A spin-1 Coulomb problem with Rashba coupling

In effective atomic units, H = ½p² + 0.4(S_xp_y − S_yp_x) − 1/r, with spin-1 matrices S. Enclose E, the lowest level with J_z = L_z + S_z = 2 and odd parity in z, in the 3D continuum.

Bounds are rounded outwards (lower ones down, upper ones up). Gaps and percentages come from the printed numbers.

Without the attraction, H₀ has the lowest band ½p² − √((0.4p_y)² + (0.4p_x)²). Its minimum is at |p| = 0.4, where the energy is E₀ = −0.4²/2 = −0.08.

Absorbing the coupling into a matrix gauge field costs at most (0.16 + 0.16)/2, so the diamagnetic inequality in z > 0 gives E ≥ −0.125 − 0.16 = −0.285. Giving 0.225p² to the attraction puts its lowest level in this sector, n = 3, at −(1/18)/0.45. Then the band of H₀ − 0.225p² starts at −0.4²/1.1 = −8/55. Together, E ≥ −0.26892. From above, the trial function r² e^(−λr) with nℓ, m, spin = 3d, 1, +1 has ⟨H⟩ = 0.5λ² − (1/3)λ, and λ = 0.33 gives E ≤ −0.05555.

To prove E ≥ ε, show that H − ε has no negative eigenvalue. For a share t of the kinetic energy, write H − ε = [t(p² + λ²)/2 − 1/r] + W. The bracket is diagonal in the Sturmians, which are Coulomb functions with the common exponent λ and ⟨1/r⟩ = 1. Its entries are tλn − 1, with n = radial nodes + ℓ + 1, so only the first few are negative. If W ≥ 0, then W ≥ WP(PWP)⁻¹PW for any projector P (Aronszajn), and with P on a few Sturmians that leaves a finite matrix. For one function φ, with w = ⟨s, Wφ⟩ on each Sturmian s, the determinant changes sign, so that one negative eigenvalue is lifted, if ⟨φ, Wφ⟩ + Σw²/(tλn − 1) < 0. Sturmians left out of a table have w = 0.

Take t = 0.39, λ = 0.7 and ε = −0.227. Then the band of H₀ − 0.195p² starts at −0.4²/1.22 = −8/61. That is at least ε + tλ²/2 = −0.13145, so W ≥ 0. For the single Sturmian φ with nℓ, m, spin = 3d, 1, +1,
  Wφ = [1.281/r − 0.018 + 0.4(S_xp_y − S_yp_x)]φ.
The table has each operator's element between s and φ at λ = 1. By scaling, w is their sum with the weights −0.018/0.7 ≈ −0.025714 and 0.4, plus 1.281 for s = φ.
s (nℓ, m, spin) | overlap | S_xp_y − S_yp_x | w | tλn − 1 | w²/(tλn − 1)
3d, 1, +1 | 3 | 0 | 1.204 | −0.181 | −8.009
4d, 1, +1 | −√6/2 | 0 | 0.03149 | 0.092 | 0.011
4f, 2, 0 | 0 | −√3 | −0.6928 | 0.092 | 5.217
The last column and ⟨φ, Wφ⟩ = 1.204 add up to −1.6 < 0. That lifts the bracket's only negative entry, so E ≥ −0.227.

Now P takes all Sturmians with n ≤ N. The upper bound is Rayleigh–Ritz's in the same shells, with its own λ, and both are checked in interval arithmetic.
N | functions | λ | t | lower | upper | gap/binding | seconds, given λ
3 | 1 | 0.65 | 0.42 | −0.227 | −0.05 | 1.9 | 0.008
4 | 3 | 0.65 | 0.36 | −0.205 | −0.122 | 0.89 | 0.008
5 | 7 | 0.65 | 0.32 | −0.186 | −0.161 | 0.27 | 0.008
7 | 19 | 0.65 | 0.29 | −0.1742 | −0.1715 | 0.029 | 0.008
9 | 37 | 0.65 | 0.286 | −0.172836 | −0.172650 | 0.0020 | 0.01
12 | 75 | 0.65 | 0.286 | −0.1727479 | −0.1727453 | 2.8e-5 | 0.02
16 | 147 | 0.65 | 0.28 | −0.1727468156 | −0.1727468097 | 6.4e-8 | 0.03
The binding energy obeys 0.0927468097 ≤ E₀ − E ≤ 0.0927468156, and relative gaps use its lower end. The earlier lower bounds fall short of the best upper one by 121% (diamagnetic inequality), 104% (shared kinetic energy) and 58% (one-function projection).

Perturbation theory from −1/18 adds −0.16 (ℓ = 3) at second order. Its total, −0.2156, is below the best lower bound by 46% of the binding energy.

Keeping only the lowest angular momenta, at N = 12 and the same λ, with t searched afresh:
max ℓ | its weight in ψ at N = 16 (uncertified) | lower | upper
2 | 0.2566 | −0.227 | −0.05
3 | 0.4106 | −0.204 | −0.124
4 | 0.2361 | −0.186 | −0.1640
5 | 0.0652 | −0.1772 | −0.1694
6 | 0.0238 | −0.1739 | −0.17193

The best Ritz function's moments (uncertified), with the first trial's in brackets, are ⟨1/r⟩ ≈ 0.146 (0.110), ⟨r⟩ ≈ 7.83 (10.6), ⟨S_xp_y − S_yp_x⟩ ≈ −0.500 (0) and ⟨S_z⟩ ≈ 0.143 (1.00).

Varying a factor on the coupling:
factor | E₀ | binding at least | at most
0.3 | −0.0072 | 0.062210 | 0.062211
0.7 | −0.0392 | 0.080031 | 0.080032
1 | −0.08 | 0.092746 | 0.092747
1.4 | −0.1568 | 0.107449 | 0.107450

The sector's lowest level of H + g(S_xp_y − S_yp_x) is concave in g, and its slope is the mean ⟨S_xp_y − S_yp_x⟩. So the chords between lower bounds at ±g and E ≤ −0.1727468097 enclose that mean.
g | lower at g | lower at −g | mean ≥ | ≤
0.1 | −0.2272309164 | −0.1272453186 | −0.545 | −0.455
0.01 | −0.1777911271 | −0.1677921683 | −0.5045 | −0.4954
0.001 | −0.1732472118 | −0.1722473160 | −0.50041 | −0.49949